A moment bootstrap for the Hubbard model with correlated hopping on the tetragonal lattice at n = 5/6

Spin-½ electrons move on an infinite three-dimensional lattice. The bond vectors, in the lattice basis, are of two types:
  α (in the layers): (1,0,0), (0,1,0), with t = 1, κ = 0.8
  β (between layers): (0,0,1), with t = 0.8, κ = 0.64
Each site has six bonds.

  H = Σ_bonds [−t T_ij + κ(X_ij + X_ji)] + Σ_sites U d_i,

with T_ij = Σ_σ (c†_iσ c_jσ + h.c.), n_i = n_i↑ + n_i↓, d_i = n_i↑ n_i↓ and X_ij = Σ_σ (c†_iσ c_jσ + h.c.) n_i,−σ. Here U = 4. There are n = 5/6 electrons per site, and e is the ground-state energy per site. Which families of operators raise the lower bound on e most?

Bounds on e are rounded outwards (lower ones down, upper ones up), and a tiny safety margin can shift even round values. Gaps and percentages come from the rounded bounds.

For any operators O_a, the matrix ⟨O_a† O_b⟩ is positive semidefinite. The expectation values (moments) of a ground state averaged over the symmetries of H obey this. So the least energy of all symmetric moments that do, and that have the given density, is a lower bound, which a sum of squares certifies. Sites are named by position, so 100 is the site at (1,0,0). The equation of motion
  [c↑(111), H] = −[c↑(011) + c↑(101) + c↑(121) + c↑(211)] + 0.8 n↓(011) c↑(011) + 0.8 n↓(101) c↑(101) − 0.8 [c↑(110) + c↑(112)] + 0.64 n↓(110) c↑(110) + 4 n↓(111) c↑(111) + 0.64 n↓(112) c↑(112) + 0.8 n↓(121) c↑(121) + 0.8 n↓(211) c↑(211) + 0.8 [c†↓(011) + c†↓(101) + c†↓(121) + c†↓(211)] c↓(111) c↑(111) + 0.4 n(111) [c↑(011) + c↑(101) + c↑(121) + c↑(211)] − 0.8(S(111)·σ [c(011) + c(101) + c(121) + c(211)])↑ + 0.64 [c†↓(110) + c†↓(112)] c↓(111) c↑(111) + 0.32 n(111) [c↑(110) + c↑(112)] − 0.64(S(111)·σ [c(110) + c(112)])↑
suggests which O to try, with S_i the spin at i and σ the Pauli matrices.

Positive density matrices on single bonds, kept throughout, give e ≥ −1.7601. At that optimum the amplitudes g = ⟨c†_i↑ c_j↑⟩ around a site have Σg² = 6 × 0.0833² ≈ 0.042, within Pauli's limit ⟨n↑⟩(1 − ⟨n↑⟩) = 0.417 × 0.583 ≈ 0.243. Operators are taken from windows: those of radius 0 to 2, counted in bonds, around the site 000 hold 1, 7 and 25 sites. Taking as O every c_i and c†_i in the largest window gains nothing at this precision. That optimum has Σg² = 6 × 0.0833² ≈ 0.042. The site is empty, spin up, spin down or doubly occupied with probabilities 0.333, 0.250, 0.250 and 0.167, for which Cauchy–Schwarz allows 0.250(√0.333 + √0.167)² ≈ 0.243. Adding b_iσ = (2n_i,−σ − 1)c_iσ gives −1.2039. With windows of radius 0, 1 and 2 this bound is −1.7601, −1.3143 and −1.2039.

Upper bounds come from trial states. Uncorrelated sites, filled at random so as to minimize just the on-site terms, have energy 0. A Hartree–Fock state (local spins up to 0.42, a net spin of 0.42 per site) gives e ≤ −0.5742. Separate rods holding 2/3 of the bonds, in matrix-product states of bond dimension 50, give e ≤ −0.4777. A gap is the distance from a lower bound to −0.5742, relative to the energy 0.5742 gained over the uncorrelated sites.

Each round now tries every remaining family and keeps the best. One-site operators fill the window of radius 2, and the others that of radius 1, which has 6 bonds. Here a pair i, j is a bond; a triple i, j, k is any three connected sites; l is two bonds from i; ñ_i = n_i − 1. Adjoints and all spin components are included. The 4-site ρ is the density matrix of the sites 000 001 010 011. A ground state also has ⟨[H, O]⟩ = 0, which is tried for number-conserving O of low degree whose equation needs no new moments. Each entry is the rise of the rounded lower bound, in percent of the distance 0.6297 from −1.2039 to the upper bound, and 0 stands for anything under 0.05.
family | new moments at first | round 1 | round 2 | round 3 | round 4 | round 5 | round 6
{n_i, n_i², S_i, c†_i c_j} | 133 | 0.1 | 0 | 0 | 0 | 0 | 0
{c_i c_i, c_i c_j} | 42 | 0 | 0 | 0 | 0 | 0 | 0
ñ_i c_j | 76 | 14.2 | 4.5 | kept | kept | kept | kept
S_i c_j | 76 | 30.4 | kept | kept | kept | kept | kept
c†_i c_j c_j | 75 | 1.3 | 2.5 | 2.3 | 2.2 | kept | kept
S_i S_j | 8 | 0.2 | 0 | 0 | 0 | 0 | 0
c†_i c_j c_k | 556 | 0 | 3.3 | 3.3 | kept | kept | kept
c†_i c_l | 48 | 0 | 0 | 0 | 0 | 0 | 0
S_i c_l | 157 | 0.3 | 1.5 | 0.8 | 1.9 | 1.7 | kept
4-site ρ | 275 | 7.4 | 1.7 | 1.4 | 1.6 | 1.0 | 0.6
⟨[H, O]⟩ = 0 | 0 | no equations | no equations | no equations | 0 | 0.5 | 0.5
Once S_i c_j is in, the gain from c†_i c_j c_k grows from 0% to 3.3%. Once S_i c_j is in, the gain from S_i c_l grows from 0.3% to 1.5%. Most of what ñ_i c_j offered in round 1 is also supplied by S_i c_j. Most of what 4-site ρ offered in round 1 is also supplied by S_i c_j.

In the ladder each row adds to those above it. The last columns are some uncertified means at one optimum. Sums and limits use their unrounded values.
added | moments | largest matrix | seconds for this solve alone | lower bound | gap | d_i | T_ij on α | X_ij on α | X_ij on β | S_i·S_j on β | Σg² | its Cauchy–Schwarz limit
bonds only | 18 | 4 | <0.1 | −1.7601 | 207% | 0.167 | 0.333 | −0.333 | −0.333 | 0.000 | 0.042 | 0.243
c_i | 37 | 25 | <0.1 | −1.7601 | 207% | 0.167 | 0.333 | −0.333 | −0.333 | 0.000 | 0.042 | 0.243
b_i | 75 | 50 | 0.1 | −1.2039 | 110% | 0.094 | 0.402 | −0.110 | −0.112 | −0.269 | 0.056 | 0.215
S_i c_j | 151 | 62 | 0.2 | −1.0122 | 76% | 0.070 | 0.295 | −0.113 | −0.119 | 0.026 | 0.029 | 0.196
ñ_i c_j | 228 | 74 | 0.3 | −0.9837 | 71% | 0.056 | 0.318 | −0.080 | −0.085 | 0.033 | 0.034 | 0.181
c†_i c_j c_k | 763 | 164 | 7 | −0.9629 | 68% | 0.044 | 0.346 | −0.047 | −0.054 | −0.001 | 0.040 | 0.167
c†_i c_j c_j | 808 | 176 | 7 | −0.9488 | 65% | 0.036 | 0.359 | −0.029 | −0.037 | −0.005 | 0.043 | 0.156
S_i c_l | 1006 | 206 | 12 | −0.9380 | 63% | 0.036 | 0.364 | −0.022 | −0.031 | −0.030 | 0.045 | 0.155
4-site ρ | 1228 | 206 | 21 | −0.9342 | 63% | 0.036 | 0.366 | −0.021 | −0.030 | −0.026 | 0.045 | 0.155
all the others at once | 1417 | 206 | 15 | −0.9306 | 62% | 0.040 | 0.392 | −0.008 | −0.018 | −0.026 | 0.051 | 0.162
A spin with six neighbours has Σ_j S_i·S_j ≥ −2. In the row 'b_i', a site holds a spin with probability 0.646, which allows −1.292, yet the sum is −1.544. The later rows respect this to 0.01.

From the bound −0.9342 after round 6, leaving out b_i costs 0.1216; c_i costs 0.1183; S_i c_j costs 0.0823; c†_i c_j c_k costs 0.0235; ñ_i c_j costs 0.0109; c†_i c_j c_j costs 0.0099; S_i c_l costs 0.0082; 4-site ρ costs 0.0038.

The gap 0.3564 of the best bound splits among the terms of H by the difference of their uncertified means:
term | coefficient per site | mean in the bound | in the best trial state | part of the gap
d_i | 4 | 0.0403 | 0.0000 | −0.1612
T_ij on α bonds | −2 | 0.3916 | 0.2192 | 0.3448
X_ij on α bonds | 3.2 | −0.0083 | 0.0000 | 0.0266
T_ij on β bonds | −0.8 | 0.3237 | 0.1699 | 0.1230
X_ij on β bonds | 1.28 | −0.0181 | 0.0000 | 0.0232

Result: −0.9306 ≤ e ≤ −0.5742, a gap of 62%.